A lower bound from overlapping impurity models for a C₁₂H₁₂ hydrocarbon with one pentagon in the Hubbard model

The molecule is C₁₂H₁₂, with the SMILES C=CC=C(C=C)C1=CC=CC1=C. Its 12 carbons, numbered in that order, have one π orbital each, and the 12 bonds are 1–2–3–4–5–6, 7–8–9–10–11–12, 4–7 and 7–11. The Hamiltonian is H = −Σ tᵢⱼhᵢⱼ + U Σ nᵢ↑nᵢ↓, where hᵢⱼ = Σσ (c†ᵢσ cⱼσ + h.c.) hops along a bond. The hopping tᵢⱼ is 0.9 on 2–3, 4–5, 4–7, 7–11, 8–9 and 10–11, and 1.1 on the other bonds, with U = 4.

We bound E₀, the lowest energy of this finite lattice model with 12 π electrons, by writing H as small impurity models plus free electrons.

Bounds are rounded outwards (lower ones down, upper ones up). Gaps and their percentages come from the printed numbers.

The Hückel levels are −2.266, −1.787, −1.300, −1.017, −0.880, −0.437, 0.315, 0.651, 1.272, 1.557, 1.744 and 2.148, so 12 free electrons close a shell below a gap of 0.752. The best determinant found, which breaks spin symmetry with |n↑ − n↓| up to 0.84, gives −5.416 and a Lanczos vector of spin 0 over 853,776 determinants gives E₀ ≤ −7.163. The difference, 1.747, serves as the correlation energy.

Let P be the spin-summed density matrix of free electrons at a temperature τ. For τ = 1, the best of seven tried for single atoms, the chemical potential is −0.004 and the occupations, each rounded from its full value, are 1.81, 1.71, 1.57, 1.47, 1.41, 1.21, 0.84, 0.68, 0.44, 0.35, 0.30 and 0.21. In P, atom i is tied to just one other orbital, its bath fᵢ ∝ Σ Pᵢⱼcⱼ over j ≠ i. Since 4n↑n↓ = 2(n − 1)² + 2(n − 1), we take from H, for each atom, the two-orbital piece 2(nᵢ − 1)² − vΣσ(c†ᵢσfᵢσ + h.c.) + a(nᵢ − 1) + b(Σσ f†ᵢσfᵢσ − 1), with fᵢ normalized. What remains has no interaction, and the lowest energies of all the parts add up to a lower bound, although the fᵢ overlap. A piece's lowest energy is taken over all electron numbers. Below, fᵢ is row i of 100P, rounded and without its smallest entries; v, a and b are tuned; and the slack is the piece's mean in the trial state less its bound.

atom | fᵢ ∝ | v | a | b | energy ≥ | slack
1 | 48c₂ − 3c₄ | 0.44 | 0.11 | 0.11 | −0.3321 | 0.037
2 | 48c₁ + 36c₃ − 2c₅ − 2c₇ | 0.75 | 0 | 0.02 | −0.8029 | 0.096
3 | 43c₄ + 36c₂ − 3c₆ − 3c₈ − 2c₁₁ | 0.54 | 0.1 | 0.04 | −0.4722 | 0.122
4 | 43c₃ + 34c₅ + 33c₇ − 3c₁ − 2c₉ − 2c₁₀ − 2c₁₂ | 0.7 | 0.11 | 0.08 | −0.7206 | 0.156
5 | 48c₆ + 34c₄ − 2c₂ − 2c₈ − 2c₁₁ | 0.67 | 0.02 | 0.04 | −0.6721 | 0.080
6 | 48c₅ − 3c₃ − 2c₇ | 0.5 | 0.1 | 0.09 | −0.4143 | 0.029
7 | 43c₈ + 33c₄ + 33c₁₁ − 3c₁₀ − 2c₂ − 2c₆ − 2c₉ | 0.68 | 0.09 | 0.14 | −0.6883 | 0.154
8 | 43c₇ + 36c₉ − 3c₃ − 3c₁₂ − 2c₅ − 2c₁₀ − 2c₁₁ | 0.63 | 0.09 | 0.13 | −0.6088 | 0.131
9 | 45c₁₀ + 36c₈ − 3c₁₂ − 2c₄ − 2c₇ − 2c₁₁ | 0.62 | 0.07 | 0.12 | −0.5932 | 0.104
10 | 45c₉ + 34c₁₁ − 3c₇ − 2c₄ − 2c₈ | 0.62 | 0.11 | 0.14 | −0.5931 | 0.108
11 | 45c₁₂ + 34c₁₀ + 33c₇ − 2c₃ − 2c₅ − 2c₈ − 2c₉ | 0.76 | 0.18 | 0.17 | −0.8195 | 0.142
12 | 45c₁₁ − 3c₈ − 3c₉ − 2c₄ | 0.49 | 0.06 | −0.05 | −0.4009 | 0.046

The 12 pieces add up to at least −7.118. H's one-body matrix less theirs has eigenvalues e = −0.8064, −0.4343, −0.1766, −0.1368, −0.1323, −0.1126, −0.1108, −0.1088, −0.1031, −0.0876, −0.0597 and 0.1990, and the remainder is Σ e(n − 1) over those orbitals. With 12 electrons Σ e(n − 1) is at least −1.529, so E₀ ≥ −1.529 − 7.118 = −8.647. The 12 pieces' slacks add up to 1.205, which is 81% of the 1.484 between this and the upper bound. The pieces take so much hopping that the gap at the Fermi level shrinks from 0.752 to almost nothing in the remainder.

With P unrounded, τ sets how far the baths reach. A piece can also be a bond with its baths (orthogonalized to it and each other), any one-body terms and tuned shares of U. Each bound is found and verified in about 0.2 s for atoms and 1.4 s for bonds, and gaps are shares of the correlation energy.

τ | neighbours' share of Σ Pᵢⱼ², i ≠ j | E₀ ≥ from 12 atoms | gap | E₀ ≥ from 12 bonds | gap
0.1 | 88% | −9.951 | 160% | −8.059 | 51%
0.2 | 91% | −9.572 | 138% | −8.023 | 49%
0.3 | 94% | −9.204 | 117% | −7.940 | 44%
0.5 | 97% | −8.803 | 94% | −7.728 | 32%
0.7 | 99% | −8.673 | 86% | −7.596 | 25%
1 | 99% | −8.643 | 85% | −7.536 | 21%
2 | 99.9% | −8.700 | 88% | −7.592 | 25%

Without baths, the bounds and gaps are −15.287 (465%) for atoms, −11.612 (255%) for bonds, −8.776 (92%) for triples and −7.721 (32%) for connected sets of four. At best, −7.536 ≤ E₀ ≤ −7.163. At other U, the best of those temperatures give:

U | best determinant | E₀ ≤ | τ | E₀ ≥ from atoms | gap | τ | E₀ ≥ from bonds | gap
0.5 | −13.868 | −13.929 | 0.1 | −14.037 | 177% | 0.1 | −13.952 | 38%
1 | −12.362 | −12.608 | 0.2 | −12.977 | 150% | 0.1 | −12.690 | 33%
2 | −9.363 | −10.340 | 0.5 | −11.237 | 92% | 0.7 | −10.590 | 26%
8 | −2.798 | −4.137 | 2 | −5.501 | 102% | 2 | −4.439 | 23%